Two-mode Dicke model of 10 + 50 qubits with a direct dipole coupling

Qubits with Pauli matrices X, Y, Z form groups of N = 10 and 50, and Σₛ sums over group s. They couple to two untruncated modes through q = a + a†, q′ = b + b† and yₛ = ΣₛXᵢ/√Nₛ. In units of a's quantum,
H = a†a + b†b + 0.75Σ₁Zᵢ + 2Σ₂Zᵢ + 0.5qy₁ + 0.6qy₂ − 0.6q′y₁ + 0.5q′y₂ + 0.1y₁y₂.
Enclose the ground energy E over all spin sectors, and ⟨q²⟩.

Bounds are rounded outwards (lower ones down, upper ones up), and product states' energies are rounded up. Gaps come from the printed numbers.

With |A|² = A†A, a†a = |a − a†|²/4 + q²/4 − 1/2, so the commuting coordinates x = (q, q′, y₁, y₂) have the potential xᵀKx/4, with K = [1, 0, 1, 1.2; 0, 1, −1.2, 1; 1, −1.2, 0, 0.2; 1.2, 1, 0.2, 0]. The qubits' splittings are Δ = 1.5, 4. If each group were an oscillator (Holstein–Primakoff), the squared frequencies would be the eigenvalues of diag(1, 1, 1.5, 4)(K + diag(0, 0, 1.5, 4)), so z⁴ − 20.25z³ + 59.84z² + 4.17z − 9.0384 = 0 and z ≈ −0.396, 0.378, 3.63, 16.6. A negative root means that ⟨X⟩ = 0 is unstable at large N, so there is no estimate. A product state with ⟨X⟩ = 0.794, −0.045, and each mode in its best Gaussian state, gives E ≤ −108.445. Ritz's method on 18480 permutation-symmetric states about ⟨X⟩ = 0 gives E ≤ −108.684, a gain of C ≈ 0.239.

From below, subtract |A|²/4 for one operator A on each mode and each qubit, as if the ground state were a Gaussian in x.
For a: A = (a − a†) + 0.76q + 0.64y₁ + 0.25y₂. Its commutator leaves (0.76 − 1)/2 = −0.12.
For b: A = (b − b†) + 0.71q′ − 0.87y₁ + 0.21y₂. Its commutator leaves (0.71 − 1)/2 = −0.145.
For a qubit of group 1: A = −icY + 1.58(X − y₁/√10) + (0.4q − 0.54q′ + 1.13y₁ + 0.03y₂)/√10. Its own X has the weight 1.58 + (1.13 − 1.58)/10 = 1.535, so c = 1.5/1.535 ≈ 0.97720 makes the commutator supply 0.75Z. In the sum over the group, Σ(X − y/√N)² = N − y² and its cross terms cancel, so the group costs 10(c² + 1.58²)/4 ≤ 8.629.
For a qubit of group 2: A = −icY + 2.01(X − y₂/√50) + (0.5q + 0.43q′ + 0.09y₁ + 1.97y₂)/√50. Its own X has the weight 2.01 + (1.97 − 2.01)/50 = 2.0092, so c = 4/2.0092 ≈ 1.99084, and the cost is 50(c² + 2.01²)/4 ≤ 100.045.
Let W's rows be the linear forms in x that end each A. What is left of K is
K + diag(0, 0, 1.58², 2.01²) − WᵀW = [0.0124, 0.001, 0.0166, 0.013; 0.001, 0.0194, −0.0108, 0.02; 0.0166, −0.0108, 0.0449, 0.0115; 0.013, 0.02, 0.0115, 0.0517].
That is positive semidefinite, with the nonzero pivots 0.012, 0.019, 0.015, 0.017, so E ≥ −0.12 − 0.145 − 8.629 − 100.045 = −108.939.

With more digits, and with parts of W left out:
restriction | lower bound | gap/C | time
no x in the modes' A (adiabatic) | −109.447 | 3.2 | 20 ms
W diagonal | −110.798 | 8.8 | 20 ms
no q or q′ in the qubits' A | −109.695 | 4.2 | 20 ms
no y in the modes' A | −109.116 | 1.8 | 20 ms
no restriction | −108.878 | 0.81 | 20 ms

Re-optimized squares give H + 0.05q² ≥ −108.663 and H − 0.05q² ≥ −109.32. Subtracting E ≤ −108.684 and dividing shows 0.42 ≤ ⟨q²⟩ ≤ 12.72 in the ground state, where a's vacuum has 1.

With one thing changed, and C taken afresh in each row:
change | product state's ⟨X⟩ | its energy | oscillator estimate | E | gap/C
mode–qubit couplings × 0.25 | 0, 0 | −107.500000 | −107.525415 | [−107.525383, −107.525365] | 7.1e-4
× 0.5 | 0, 0 | −107.50000 | −107.60540 | [−107.60468, −107.60426] | 0.0040
× 0.75 | 0, 0 | −107.500 | −107.819 | [−107.798, −107.787] | 0.038
× 1.5 | 0.966, −0.702 | −121.299 | unstable | [−121.802, −121.440] | 2.6
× 2 | 0.989, −0.914 | −169.486 | unstable | [−169.907, −169.530] | 8.6
each N × 4 | 0.794, −0.045 | −433.781 | unstable | [−434.216, −434.012] | 0.88
each N × 20 | 0.794, −0.045 | −2168.907 | unstable | [−2169.343, −2169.137] | 0.90